A ladder of bounds on the lowest ¹A₁, ³E and ¹E levels of He₄⁶⁺ (right-angled pyramid, R = 1.25 bohr)

Two electrons move in the continuum around fixed nuclei: He(2), He(3) and He(4) are each a distance R from He(1), in three perpendicular directions, where R = 1.25. In atomic units Ĥ = h₁ + h₂ + 1/r₁₂, with h = −∇²/2 − 2/r_He(1) − 2/r_He(2) − 2/r_He(3) − 2/r_He(4). Energies omit the nuclear repulsion, 3·4/1.25 + 3·4/1.7678 ≈ 16.388. The point group is C3v, with He(1) at (0, 0, −0.54), He(2) at (1.02, 0, 0.18), He(3) at (−0.51, 0.88, 0.18) and He(4) at (−0.51, −0.88, 0.18). In each of the sectors ¹A₁ (totally symmetric), ³E (transforming like x) and ¹E, the levels are E₀ ≤ E₁ ≤ …, with each multiplet counted once. Enclose E₀.

Bounds are rounded outwards (lower ones and ρ down, upper ones up). Percentage gaps come from the printed numbers.

The simplest bound unites the centres. With the hydrogen-like g_A = −∇²/2 − 8/r_A, h = (1/4)g_He(1) + (1/4)g_He(2) + (1/4)g_He(3) + (1/4)g_He(4), so dropping the repulsion and filling each g's shells gives at least −64 for singlets (1s²) and −40 for triplets (1s 2s). The states of h below −1.69 are counted by the eigenvalues above 1 of its Birman–Schwinger kernel. Expanding that in 2024 Sturmians, with a bound on the rest, shows that eigenvalue number 27 is at most 0.959, so there are only 26: 9×a₁ + 8×e + a₂. Gaussian orbitals |i⟩ approximate those, and 3×a₁ + 2×e more allow for correlation. Bounds on their residuals prove h ≥ Σ eᵢ|i⟩⟨i| − 1.69(1 − P), where P projects on all 33. These are the main ones used below, with their radius about the centre of charge, their mean inverse distance from each kind of centre (which shows where they sit) and their e:

orbital | √⟨r²⟩ | ⟨1/r_He(1)⟩ | ⟨1/r_He(2)⟩ | e
1a₁ | 0.870 | 1.73 | 0.96 | −7.177
1e | 1.20 | 0.85 | 1.14 | −5.546
2a₁ | 1.15 | 1.54 | 0.91 | −5.088
3a₁ | 1.57 | 0.85 | 0.73 | −3.669
2e | 1.6 | 0.75 | 0.75 | −3.421
3e | 1.7 | 0.70 | 0.63 | −3.011

¹A₁ has 12·13/2 (a₁⊗a₁) + 10·11/2 (e⊗e) + 1·2/2 (a₂⊗a₂) = 134 configurations. ³E has 12·10 (a₁⊗e) + 10·9/2 (e⊗e) + 10·1 (e⊗a₂) = 175 configurations. ¹E has 12·10 (a₁⊗e) + 10·11/2 (e⊗e) + 10·1 (e⊗a₂) = 185 configurations. Without repulsion a configuration has its bare energy, the sum of its e. A state with an electron outside P is only known to lie above −7.177 − 1.69 = −8.867, a ceiling on every bound from these orbitals. Bazley's projection restores part of the repulsion: by Cauchy–Schwarz, 1/r₁₂ is at least the operator that is (Q r₁₂ Q)⁻¹ on a set Q of configurations and 0 elsewhere, so that replacement lowers every level.

Alone in Q, a configuration is lifted by 1/⟨r₁₂⟩, which is less than its true ⟨1/r₁₂⟩, while the others stay at their bare energies. The lowest few are:

sector | configuration | bare | ⟨r₁₂⟩ | bare + 1/⟨r₁₂⟩ | ⟨1/r₁₂⟩
¹A₁ | (1a₁)² | −7.177 − 7.177 = −14.354 | 1.102 | −13.45 | 1.19
¹A₁ | 1a₁ 2a₁ | −7.177 − 5.088 = −12.265 | 1.167 | −11.41 | 1.22
¹A₁ | (1e)² | −5.546 − 5.546 = −11.092 | 1.325 | −10.34 | 1.14
¹A₁ | 1a₁ 3a₁ | −7.177 − 3.669 = −10.846 | 1.593 | −10.22 | 0.870
³E | 1a₁ 1e | −7.177 − 5.546 = −12.723 | 1.562 | −12.08 | 0.723
³E | 1e 2a₁ | −5.546 − 5.088 = −10.634 | 1.667 | −10.03 | 0.685
³E | 1a₁ 2e | −7.177 − 3.421 = −10.598 | 1.681 | −10.00 | 0.689
³E | 1a₁ 3e | −7.177 − 3.011 = −10.188 | 1.834 | −9.64 | 0.635
¹E | 1a₁ 1e | −7.177 − 5.546 = −12.723 | 1.214 | −11.90 | 1.07
¹E | (1e)² | −5.546 − 5.546 = −11.092 | 1.545 | −10.44 | 0.887
¹E | 1e 2a₁ | −5.546 − 5.088 = −10.634 | 1.430 | −9.93 | 0.928
¹E | 1a₁ 2e | −7.177 − 3.421 = −10.598 | 1.629 | −9.98 | 0.788

With Q made of all configurations of the lowest orbitals (28 s in all), each sector's first two levels are bounded as follows:

orbitals | size of Q in ¹A₁ | E₀ ≥ | E₁ ≥ | size of Q in ³E | E₀ ≥ | E₁ ≥ | size of Q in ¹E | E₀ ≥ | E₁ ≥
1 | 1 | −13.447 | −12.265 | 0 | −12.723 | −10.634 | 0 | −12.723 | −11.092
3 | 2 | −13.418 | −12.265 | 1 | −12.083 | −10.634 | 2 | −11.883 | −10.634
4 | 4 | −13.388 | −11.349 | 2 | −12.079 | −10.598 | 3 | −11.877 | −10.598
5 | 7 | −13.366 | −11.343 | 3 | −12.066 | −10.598 | 4 | −11.877 | −10.598
8 | 13 | −13.359 | −11.336 | 9 | −12.059 | −10.188 | 11 | −11.862 | −10.402
13 | 25 | −13.350 | −11.302 | 26 | −12.048 | −10.001 | 30 | −11.837 | −10.386
18 | 44 | −13.344 | −11.298 | 50 | −12.045 | −10.000 | 55 | −11.835 | −10.382
26 | 82 | −13.342 | −11.292 | 108 | −12.043 | −9.997 | 116 | −11.830 | −10.379
29 | 101 | −13.334 | −11.281 | 135 | −12.039 | −9.994 | 144 | −11.824 | −10.373
33 | 134 | −13.315 | −11.250 | 175 | −12.035 | −9.986 | 185 | −11.816 | −10.368

For a normalized ψ of K symmetrized correlated Gaussians, λ = ⟨Ĥ⟩ is an upper bound and r = (Ĥ − λ)ψ is the residual. If λ < ρ ≤ E₁, then (Ĥ − E₀)(Ĥ − ρ) ≥ 0, which gives Temple's E₀ ≥ λ − ‖r‖²/(ρ − λ). Even with half its kinetic energy, h is certified to stay above −9.5. So with T the electrons' kinetic energy and any s > 0, Ĥ + c ≥ (T + s)/2 for c = 19 + s/2. Dividing the product by Ĥ + c discounts the residual's short wavelengths, and gives the weighted bound E₀ ≥ λ − μ(ρ + c)/(ρ − λ) for a certified μ ≥ 2⟨r|(T + s)⁻¹|r⟩. Both norms are rounded up far enough to cover the rounding of λ.

¹A₁ has ρ = −11.25, s = 2 and c = 20:

K | λ | ‖r‖² | μ | Temple's bound | weighted bound | seconds
2 | −13.043 | 10.3 | 0.454 | −18.79 | −15.259 | 0.2
4 | −13.197 | 7.76 | 0.149 | −17.19 | −13.867 | 0.3
8 | −13.239 | 5.20 | 0.0523 | −15.86 | −13.470 | 0.7
16 | −13.2573 | 3.07 | 0.0116 | −14.79 | −13.3079 | 1.6
32 | −13.26107 | 1.12 | 0.00168 | −13.818 | −13.26838 | 4.4
64 | −13.261640 | 0.551 | 0.000155 | −13.536 | −13.262315 | 14
128 | −13.2616899 | 0.195 | 1.56×10⁻⁵ | −13.3587 | −13.2617578 | 50

In the last row ρ − λ = 2.0116899, so the weighted bound subtracts 1.56×10⁻⁵·8.75/2.0116899 ≤ 0.0000679.

³E has ρ = −9.986, s = 5 and c = 21.5:

K | λ | ‖r‖² | μ | Temple's bound | weighted bound | seconds
2 | −11.741 | 10.2 | 0.367 | −17.56 | −14.149 | 0.1
4 | −11.912 | 8.12 | 0.155 | −16.13 | −12.839 | 0.2
8 | −11.984 | 5.25 | 0.0491 | −14.62 | −12.267 | 0.5
16 | −12.0057 | 3.44 | 0.0141 | −13.71 | −12.0861 | 1.3
32 | −12.0108 | 1.67 | 0.00261 | −12.836 | −12.0257 | 4.0
64 | −12.01188 | 0.657 | 0.000344 | −12.337 | −12.01384 | 13
128 | −12.012008 | 0.329 | 5.06×10⁻⁵ | −12.175 | −12.012296 | 48

In the last row ρ − λ = 2.026008, so the weighted bound subtracts 5.06×10⁻⁵·11.514/2.026008 ≤ 0.000288.

¹E has ρ = −10.368, s = 5 and c = 21.5:

K | λ | ‖r‖² | μ | Temple's bound | weighted bound | seconds
2 | −11.343 | 10.6 | 0.467 | −22.3 | −16.675 | 0.1
4 | −11.618 | 9.51 | 0.213 | −19.23 | −13.515 | 0.3
8 | −11.709 | 7.08 | 0.0778 | −16.99 | −12.355 | 0.7
16 | −11.739 | 4.60 | 0.0215 | −15.10 | −11.914 | 1.6
32 | −11.7477 | 1.76 | 0.00379 | −13.03 | −11.7783 | 3.9
64 | −11.74931 | 0.899 | 0.000452 | −12.401 | −11.75296 | 13
128 | −11.749480 | 0.349 | 7.05×10⁻⁵ | −12.003 | −11.750049 | 47

In the last row ρ − λ = 1.381480, so the weighted bound subtracts 7.05×10⁻⁵·11.132/1.381480 ≤ 0.000569.

Here are the lower bounds together. In brackets is each one's gap to the best upper bound, relative to the ionization energy (the ion's ground energy, from a separate trial function, less this level's upper bound: −7.175 + 13.261 = 6.086 for ¹A₁, −7.175 + 12.012 = 4.837 for ³E, −7.175 + 11.749 = 4.574 for ¹E).

method | ¹A₁ | ³E | ¹E
united centres | −64 (834%) | −40 (579%) | −64 (1142%)
bare | −14.354 (18%) | −12.723 (15%) | −12.723 (21%)
Bazley, one configuration | −13.447 (3.0%) | −12.083 (1.5%) | −11.900 (3.3%)
Bazley, 33 orbitals | −13.315 (0.88%) | −12.035 (0.48%) | −11.816 (1.5%)
Temple | −13.3587 (1.6%) | −12.175 (3.4%) | −12.003 (5.5%)
weighted | −13.2617578 (0.0011%) | −12.012296 (0.0060%) | −11.750049 (0.012%)
E₀ ∈ | [−13.2617578, −13.2616899] | [−12.012296, −12.012008] | [−11.750049, −11.749480]

³E − ¹A₁ is in [1.2493939, 1.2497498], and the first row whose bound on ³E proves that order is "bare". ¹E − ¹A₁ is in [1.5116409, 1.5122778], and the first row whose bound on ¹E proves that order is "bare". Adding at least 16.388 for the centres puts ¹A₁ above 3.126, at least 7.126 above separated ground-state He⁺ + He⁺ + He²⁺ + He²⁺ (−2 − 2 = −4). Adding at least 16.388 for the centres puts ³E above 4.375, at least 8.375 above separated ground-state He⁺ + He⁺ + He²⁺ + He²⁺. The lowest triplet is ³E, as the same methods give ³A₁ ≥ −11.533 and ³A₂ ≥ −10.492. The last trial functions have these means, which are not bounds (Σ runs over the electrons, and equivalent centres are averaged):

state | kinetic energy | r₁₂ | 1/r₁₂ | Σ1/r_He(1) | Σ1/r_He(2)
¹A₁ | 3.761 | 1.25 | 1.001 | 3.138 | 1.958
³E | 4.889 | 1.63 | 0.688 | 2.486 | 2.103
¹E | 4.972 | 1.39 | 0.884 | 2.602 | 2.067